A trapped atom with Weyl spin–orbit coupling

A spin-½ particle in three continuum dimensions has H = ½p² + ½r² + 2σ·p − 0.2σ·L, with Pauli matrices σ and ħ = m = 1. Enclose E, the third level of total angular momentum J = 3/2.

Bounds, including intermediate ones, are rounded outwards (lower ones down, upper ones up). Relative gaps and percentages come from the printed numbers.

The oscillator states (n, ℓ) in this sector have ℓ = 1 or 2, and energy 2n + ℓ + 3/2. On them σ·L = 1 and −3. The term in σ·p joins (n, 1) to (n, 2), with the squared element 4(n + 5/2), and (n, 2) to (n + 1, 1), with 4(n + 1). The sector is a chain with energies aᵢ and bonds bᵢ from i to i + 1:
i | n, ℓ | aᵢ | bᵢ²
0 | 0, 1 | 2.3 | 10
1 | 0, 2 | 4.1 | 4
2 | 1, 1 | 4.3 | 14
3 | 1, 2 | 6.1 | 8
4 | 2, 1 | 6.3 | 18
5 | 2, 2 | 8.1 | 12
6 | 3, 1 | 8.3 | 22
7 | 3, 2 | 10.1 | 16
8 | 4, 1 | 10.3 | 26
9 | 4, 2 | 12.1 | 20
10 | 5, 1 | 12.3 | 30
11 | 5, 2 | 14.1 | 24
12 | 6, 1 | 14.3 | 34
13 | 6, 2 | 16.1 | 28

Cutting the chain gives upper bounds. For lower bounds, Cauchy–Schwarz trades each bond b of the tail for shifts −w and −b²/w of its two sites. If the tail then stays above ε, there are at most as many levels below ε as negative pivots dᵢ = aᵢ − ε − bᵢ²/dᵢ₊₁.

Keep 6 sites, with w alternating between 3.7 and 4.1 from b₅ on. Site 6 becomes 8.3 − 4.1 − 12/3.7 ≥ 0.9, and site 7 becomes 10.1 − 3.7 − 22/4.1 ≥ 1.0. Every two sites these rise by 0.92 and 1.0. At ε = 0.9:
  d₅ = 7.2 − 3.7 ≈ 3.50
  d₄ = 5.4 − 18/3.50 ≈ 0.257
  d₃ = 5.2 − 8/0.257 ≈ −25.9
  d₂ = 3.4 + 14/25.9 ≈ 3.94
  d₁ = 3.2 − 4/3.94 ≈ 2.18
  d₀ = 1.4 − 10/2.18 ≈ −3.2
With two negative pivots, E ≥ 0.9. The plain cut at ε = 3.2 has
  d₅ = 4.9
  d₄ = 3.1 − 18/4.90 ≈ −0.5735
  d₃ = 2.9 + 8/0.5735 ≈ 16.85
  d₂ = 1.1 − 14/16.85 ≈ 0.2691
  d₁ = 0.9 − 4/0.2691 ≈ −13.96
  d₀ = −0.9 + 10/13.96 ≈ −0.18
With three negative pivots, E ≤ 3.2.

Keep 12 sites, with w alternating between 2.5 and 2.9 from b₁₁ on. Site 12 becomes 14.3 − 2.9 − 24/2.5 ≥ 1.8000, and site 13 becomes 16.1 − 2.5 − 34/2.9 ≥ 1.8758. Every two sites these rise by 0.40 and 0.62. At ε = 1.7685:
  d₁₁ = 12.3315 − 2.5 ≈ 9.8315
  d₁₀ = 10.5315 − 30/9.8315 ≈ 7.480083634
  d₉ = 10.3315 − 20/7.480083634 ≈ 7.657733104
  d₈ = 8.5315 − 26/7.657733104 ≈ 5.136239334
  d₇ = 8.3315 − 16/5.136239334 ≈ 5.216380365
  d₆ = 6.5315 − 22/5.216380365 ≈ 2.31401614
  d₅ = 6.3315 − 12/2.31401614 ≈ 1.14571076
  d₄ = 4.5315 − 18/1.14571076 ≈ −11.179272
  d₃ = 4.3315 + 8/11.179272 ≈ 5.0471101
  d₂ = 2.5315 − 14/5.0471101 ≈ −0.2423646
  d₁ = 2.3315 + 4/0.2423646 ≈ 18.8356
  d₀ = 0.5315 − 10/18.8356 ≈ 0.00059
With two negative pivots, E ≥ 1.7685. The plain cut at ε = 1.7771 has
  d₁₁ = 12.3229
  d₁₀ = 10.5229 − 30/12.3229 ≈ 8.08840812
  d₉ = 10.3229 − 20/8.08840812 ≈ 7.850225562
  d₈ = 8.5229 − 26/7.850225562 ≈ 5.210893256
  d₇ = 8.3229 − 16/5.210893256 ≈ 5.252409162
  d₆ = 6.5229 − 22/5.252409162 ≈ 2.334345887
  d₅ = 6.3229 − 12/2.334345887 ≈ 1.18227364
  d₄ = 4.5229 − 18/1.18227364 ≈ −10.702002
  d₃ = 4.3229 + 8/10.702002 ≈ 5.0704237
  d₂ = 2.5229 − 14/5.0704237 ≈ −0.2382105
  d₁ = 2.3229 + 4/0.2382105 ≈ 19.11477
  d₀ = 0.5229 − 10/19.11477 ≈ −0.00026
With three negative pivots, E ≤ 1.7771.

In exact arithmetic, with gaps relative to the oscillator energy 1:
sites | first w | lower | upper | relative gap | seconds
3 | 3.7 | −0.4 | 7.4 | 7.8 | 0.03
4 | 3.3 | 0.0 | 6.5 | 6.5 | 0.04
5 | 4.3 | 0.4 | 5.2 | 4.8 | 0.03
6 | 3.7 | 0.9 | 3.2 | 2.3 | 0.03
8 | 3.3 | 1.73 | 2.16 | 0.43 | 0.03
10 | 2.8 | 1.762 | 1.844 | 0.082 | 0.04
12 | 2.5 | 1.7685 | 1.7771 | 0.0086 | 0.04
15 | 2.8 | 1.76866 | 1.76879 | 1.3e-4 | 0.04
18 | 2.3 | 1.76866664 | 1.76866724 | 6.0e-7 | 0.04
22 | 2.2 | 1.76866665978 | 1.76866665996 | 1.8e-10 | 0.05

The eigenstate's weights on sites 0 to 11 are about 0.0958, 0.0027, 0.1838, 0.1010, 0.0065, 0.0887, 0.1987, 0.1606, 0.0974, 0.0432, 0.0154 and 0.0048, with the rest further along (uncertified). Second-order perturbation theory from site 2 gives 4.3 + 4/0.2 − 14/1.8 ≈ 16.522, which is above the best upper bound by 1480% of 1.

The lowest level at four values of J:
J | without σ·p | lower | upper
1/2 | 1.5 | −1.13965 | −1.13964
3/2 | 2.3 | −0.80187 | −0.80186
5/2 | 3.1 | −0.36876 | −0.36875
7/2 | 3.9 | 0.12512 | 0.12513
Of these, J = 1/2 is the lowest.